A bulk donor with uniaxial chiral spin–orbit coupling, in a Zeeman field

In effective atomic units, H = ½p² + (σ_xp_x + σ_yp_y) + 0.2σ_zp_z − ½σ_z − 1/r, with Pauli matrices σ. Enclose E, the lowest level with J_z = L_z + σ_z/2 = −1/2, in the 3D continuum.

Bounds, including intermediate ones, are rounded outwards (lower ones down, upper ones up). Gaps and percentages come from the printed numbers.

Without the attraction, H₀ has the lowest band ½p² − √(p_x² + p_y² + (0.2p_z − 0.5)²). At its minimum the spin makes an angle with the field whose cosine is 25/48, and the energy is E₀ = −1²/2 − 0.5²/1.92 = −121/192.

Absorbing the coupling into a matrix gauge field costs at most (0.04 + 1 + 1)/2, so the diamagnetic inequality gives E ≥ −0.5 − 1.02 − 0.5 = −2.02. Giving 0.25p² to the attraction puts its lowest level in this sector, n = 1, at −0.5/0.5. Then the band of H₀ − 0.25p² starts at −1²/1 − 0.5·0.5²/1.92 = −409/384. Together, E ≥ −2.0652. From above, the trial function e^(−λr) with nℓ, m, spin = 1s, 0, ↓ has ⟨H⟩ = 0.5λ² − λ + 0.5, and λ = 1 gives E ≤ 0.

To prove E ≥ ε, show that H − ε has no negative eigenvalue. For a share t of the kinetic energy, write H − ε = [t(p² + λ²)/2 − 1/r] + W. The bracket is diagonal in the Sturmians, which are Coulomb functions with the common exponent λ and ⟨1/r⟩ = 1, here times i^ℓ. Its entries are tλn − 1, with n = radial nodes + ℓ + 1, so only the first few are negative. If W ≥ 0, then W ≥ WP(PWP)⁻¹PW for any projector P (Aronszajn), and with P on a few Sturmians that leaves a finite matrix. For one function φ, with w = ⟨s, Wφ⟩ on each Sturmian s, the determinant changes sign, so that one negative eigenvalue is lifted, if ⟨φ, Wφ⟩ + Σw²/(tλn − 1) < 0. Sturmians left out of a table have w = 0.

Take t = 0.43, λ = 1.5 and ε = −1.44. Then the band of H₀ − 0.215p² starts at −1²/1.14 − 0.57·0.5²/1.92 ≥ −0.95142. That is at least ε + tλ²/2 = −0.95625, so W ≥ 0. For the single Sturmian φ with nℓ, m, spin = 1s, 0, ↓,
  Wφ = [0.855/r + 0.315 + (σ_xp_x + σ_yp_y) + 0.2σ_zp_z − ½σ_z]φ.
The table has each operator's element between s and φ at λ = 1. By scaling, w is their sum with the weights 0.315/1.5 = 0.21, 1, 0.2 and −0.5/1.5 ≈ −0.33333, plus 0.855 for s = φ.
s (nℓ, m, spin) | overlap | σ_xp_x + σ_yp_y | σ_zp_z | σ_z | w | tλn − 1 | w²/(tλn − 1)
1s, 0, ↓ | 1 | 0 | 0 | −1 | 1.398 | −0.355 | −5.505
2s, 0, ↓ | −√2/2 | 0 | 0 | √2/2 | −0.3842 | 0.29 | 0.5090
2p, 0, ↓ | 0 | 0 | −√2/2 | 0 | −0.1414 | 0.29 | 0.06894
2p, −1, ↑ | 0 | 1 | 0 | 0 | 1.000 | 0.29 | 3.448
The last column and ⟨φ, Wφ⟩ = 1.398 add up to −0.081 < 0. That lifts the bracket's only negative entry, so E ≥ −1.44.

A mixture φ = Σ c·s does better, at t = 0.37, λ = 1.5 and ε = −1.303. Then the band of H₀ − 0.185p² starts at −1²/1.26 − 0.63·0.5²/1.92 ≥ −0.87569. That covers ε + tλ²/2 = −0.88675. With ⟨X⟩ for ⟨s, Xφ⟩ at λ = 1.5,
  w = ⟨s, Wφ⟩ = 0.945·n·c + 0.178⟨1⟩ + ⟨σ_xp_x + σ_yp_y⟩ + 0.2⟨σ_zp_z⟩ − 0.5⟨σ_z⟩.
s (nℓ, m, spin) | c | ⟨1⟩ | ⟨σ_xp_x + σ_yp_y⟩ | ⟨σ_zp_z⟩ | ⟨σ_z⟩ | w | tλn − 1 | w²/(tλn − 1)
1s, 0, ↓ | 20 | 12.39 | −11.00 | −0.7071 | −12.39 | 16.16 | −0.445 | −586.8
2s, 0, ↓ | 2 | −6.7614 | 0 | 0 | 6.7614 | −0.8042 | 0.11 | 5.879
2p, 0, ↓ | 1 | 1.3333 | 0 | −14.142 | −1.3333 | −0.03442 | 0.11 | 0.011
2p, −1, ↑ | −11 | −14.667 | 20.000 | 0 | −14.667 | 3.933 | 0.11 | 140.6
3s, 0, ↓ | 0 | −1.633 | 6.351 | 0.4082 | 1.633 | 5.325 | 0.665 | 42.64
3p, 0, ↓ | 0 | −0.6667 | 0 | −2.000 | 0.6667 | −0.8520 | 0.665 | 1.1
3p, −1, ↑ | 0 | 7.3333 | 2.8284 | 0 | 7.3333 | 0.4671 | 0.665 | 0.33
3d, 0, ↓ | 0 | 0 | 8.981 | −1.155 | 0 | 8.750 | 0.665 | 115.1
3d, −1, ↑ | 0 | 0 | 1.4142 | −11.000 | 0 | −0.7858 | 0.665 | 0.93
Here Σ cw = 278.3 and the last column sums to −280.2. Their total is negative, so E ≥ −1.303.

Now P takes all Sturmians with n ≤ N. The upper bound is Rayleigh–Ritz's in the same shells, with its own λ, and both are checked in interval arithmetic.
N | functions | λ | t | lower | upper | gap/binding | seconds, given λ
1 | 1 | 1.6 | 0.41 | −1.45 | 0.0 | 2.5 | 0.009
2 | 4 | 1.5 | 0.37 | −1.300 | −1.10 | 0.34 | 0.009
3 | 9 | 1.5 | 0.34 | −1.227 | −1.185 | 0.072 | 0.009
5 | 25 | 1.5 | 0.33 | −1.21268 | −1.2110 | 0.0029 | 0.01
7 | 49 | 1.5 | 0.33 | −1.212159 | −1.212109 | 8.6e-5 | 0.01
10 | 100 | 1.5 | 0.33 | −1.21214315 | −1.21214287 | 4.8e-7 | 0.02
λ and t are only roughly tuned in each row, so a row can do worse than an earlier bound. The binding energy obeys 0.58193453 ≤ E₀ − E ≤ 0.58193482, and relative gaps use its lower end. The earlier lower bounds fall short of the best upper one by 139% (diamagnetic inequality), 147% (shared kinetic energy), 39% (one-function projection) and 16% (mixture).

Perturbation theory from −1/2 adds 0.5 at first order, and −1.02 (ℓ = 1) at second order. Its total, −1.020, is above the best upper bound by 33% of the binding energy.

Keeping only the lowest angular momenta, at N = 7 and the same λ, with t searched afresh:
max ℓ | its weight in ψ at N = 10 (uncertified) | lower | upper
0 | 0.3536 | −1.44 | 0.1
1 | 0.5773 | −1.292 | −1.129
2 | 0.0476 | −1.224 | −1.194
3 | 0.0189 | −1.2155 | −1.2089
4 | 0.0020 | −1.21251 | −1.21157

The best Ritz function's moments (uncertified), with the first trial's in brackets, are ⟨1/r⟩ ≈ 0.979 (1.00), ⟨r⟩ ≈ 1.47 (1.50), ⟨σ_xp_x + σ_yp_y⟩ ≈ −1.23 (0), ⟨σ_zp_z⟩ ≈ −0.0494 (0) and ⟨σ_z⟩ ≈ 0.201 (−1.00).

Other levels, bounded the same way:
sector | level | lower | upper | level − E ≥ | ≤
J_z = 1/2 | 1 | −1.45321 | −1.45320 | −0.24107 | −0.24105
J_z = 3/2 | 1 | −1.00092 | −1.00090 | 0.21122 | 0.21125
J_z = −3/2 | 1 | −0.93448 | −0.93446 | 0.27766 | 0.27769

Varying a factor on the coupling:
factor | E₀ | binding at least | at most
0.3 | −0.5018 | 0.15613 | 0.15615
0.7 | −0.5098 | 0.37896 | 0.37897
1 | −121/192 | 0.58193 | 0.58194
1.4 | −1.046 | 0.74194 | 0.74196